Deep tunnelling of CD₃ in 2-aminopropionitrile

The CD₃ group of 2-aminopropionitrile (SMILES CC(N)C#N), with the dihedral C(also bonded to N)–C–N–(lone pair) near 55°, turns about its C–C bond. In cm⁻¹, on 2π-periodic functions,

H = −2.78 d²/dφ² + V, V = 1306(1 − cos 3φ)/2.

V was fitted to MP2/def2-TZVP energies along a relaxed scan, and F = 2.78 comes from the reduced moment of inertia; the rounded numbers define H.

The ground state, of energy E₀, has period 2π/3. The lowest level whose state gains a phase exp(2πi/3) over that angle lies higher by δ. Bound δ without subtracting two energies. All claims are about this model, not about experiment.

Bounds on E₀, δ and the integrals M and R are rounded outwards (lower ones down, upper ones up), but the tabulated q± and ψ± to the nearest. Ratios, percentages and bounds on δ come from the printed numbers.

Put θ = 3φ, let ψ be the ground state, and write M = ∫ψ² dθ and R = ∫ψ⁻² dθ over one period. Write the other state as fψ, with f(θ + 2π) = exp(2πi/3)f(θ). Then δ = min 25.02∫ψ²|f′|²/∫ψ²|f|². Over any period f changes by √3|f|, so by Cauchy–Schwarz 3|f|² ≤ R∫ψ²|f′|², and δ ≥ 75.06/(MR). Since it is one cosine, V rises all the way from θ = 0 to π, and ψ falls. Now try f = 1 + (exp(2πi/3) − 1)t, with t(θ) = R⁻¹∫₀^θ ψ⁻². It has |f|² = 1 − 3t(1 − t), and ψ²t ≤ θ/R up to π, so ∫ψ²|f|² ≥ M − 3π²/R and δ ≤ 75.06/(MR − 3π²).

A rough E₀ is enough. With c = cos θ, exp(3.5c) has local energy 346.505 − 565.43c + 306.495c² ≥ 85.7, which is Barta's lower bound. The state cos^14(θ/2) has ⟨c⟩ = 14/15 and energy 25.02·14²/108 + 1306/30 ≈ 45.41 + 43.53. So 85.7 ≤ E₀ ≤ 89.

Start at the barrier top with ψ = 1, ψ′ = 0, and follow ψ″ = qψ, q = (V − E₀)/25.02, into the well. By Sturm's comparison a larger q makes ψ larger. On 4 steps of 45°, use q₊ = (max V − 85.7)/25.02 or q₋ = (min V − 89)/25.02, with values of ψ± at each step's end:

θ | V | q₋ | q₊ | ψ₋ | ψ₊
180° to 135° | 1306.0 to 1114.7 | 41.00 | 48.77 | 76.4 | 121
135° to 90° | 1114.7 to 653.0 | 22.54 | 41.13 | 3730 | 19400
90° to 45° | 653.0 to 191.3 | 4.087 | 22.67 | 30100 | 957000
45° to 0° | 191.3 to 0.0 | −3.557 | 4.219 | held | 7850000

The first entries are cosh(6.403π/4) and cosh(6.984π/4). ψ₋ is held constant from the step on which it would turn down, since the true ψ keeps rising. Integrating exactly, M ≤ 2∫ψ₊² ≤ 2.70×10¹³ and R ≤ 2∫ψ₋⁻² ≤ 0.313, which already proves δ ≥ 8.88×10⁻¹² cm⁻¹. The table refines the steps, and its starred rows use 88.789 ≤ E₀ ≤ 88.793, from 13 plane waves and a Schur complement.

steps | M | R | δ | upper/lower | time
4 | [1.82×10⁹, 2.70×10¹³] | [0.286, 0.313] | [8.88×10⁻¹², 1.45×10⁻⁷] | 16000 | 2 ms
20 | [1.58×10¹¹, 1.12×10¹²] | [0.2865, 0.2882] | [2.32×10⁻¹⁰, 1.66×10⁻⁹] | 7.2 | 3 ms
100 | [3.40×10¹¹, 5.38×10¹¹] | [0.28669, 0.28727] | [4.85×10⁻¹⁰, 7.71×10⁻¹⁰] | 1.59 | 8 ms
500 | [3.94×10¹¹, 4.64×10¹¹] | [0.28675, 0.28719] | [5.63×10⁻¹⁰, 6.65×10⁻¹⁰] | 1.18 | 30 ms
2500 | [4.06×10¹¹, 4.51×10¹¹] | [0.28677, 0.28717] | [5.79×10⁻¹⁰, 6.45×10⁻¹⁰] | 1.11 | 200 ms
2500* | [4.091×10¹¹, 4.154×10¹¹] | [0.2871371, 0.2871447] | [6.292×10⁻¹⁰, 6.390×10⁻¹⁰] | 1.016 | 200 ms
20000* | [4.1181×10¹¹, 4.1263×10¹¹] | [0.2871402, 0.2871416] | [6.335×10⁻¹⁰, 6.348×10⁻¹⁰] | 1.0021 | 1.4 s

At 2500 steps the rough E₀ accounts for 85% of ln(upper/lower). In the end E₀ is known to 0.004 cm⁻¹ and δ to 1.3×10⁻¹², or 0.21% of itself; subtraction would need both levels to 14 digits (uncertified, it gives 6.3413×10⁻¹⁰). Half a tunnelling period of the CD₃ group in 2-aminopropionitrile is about 0.026 s. Mathieu's deep-well formula 150.12·√(2/π)·s^(3/4)·exp(−4√s), with s = 1306/25.02 ≈ 52.1982, gives 6.54×10⁻¹⁰, or 1.03 times the lower bound.

Gaps and ratios use the printed bounds unless stated. Intermediate decimals and uncertified values are each rounded from full precision. The final bounds are the row with 20000 steps, and the worked staircase is the first row.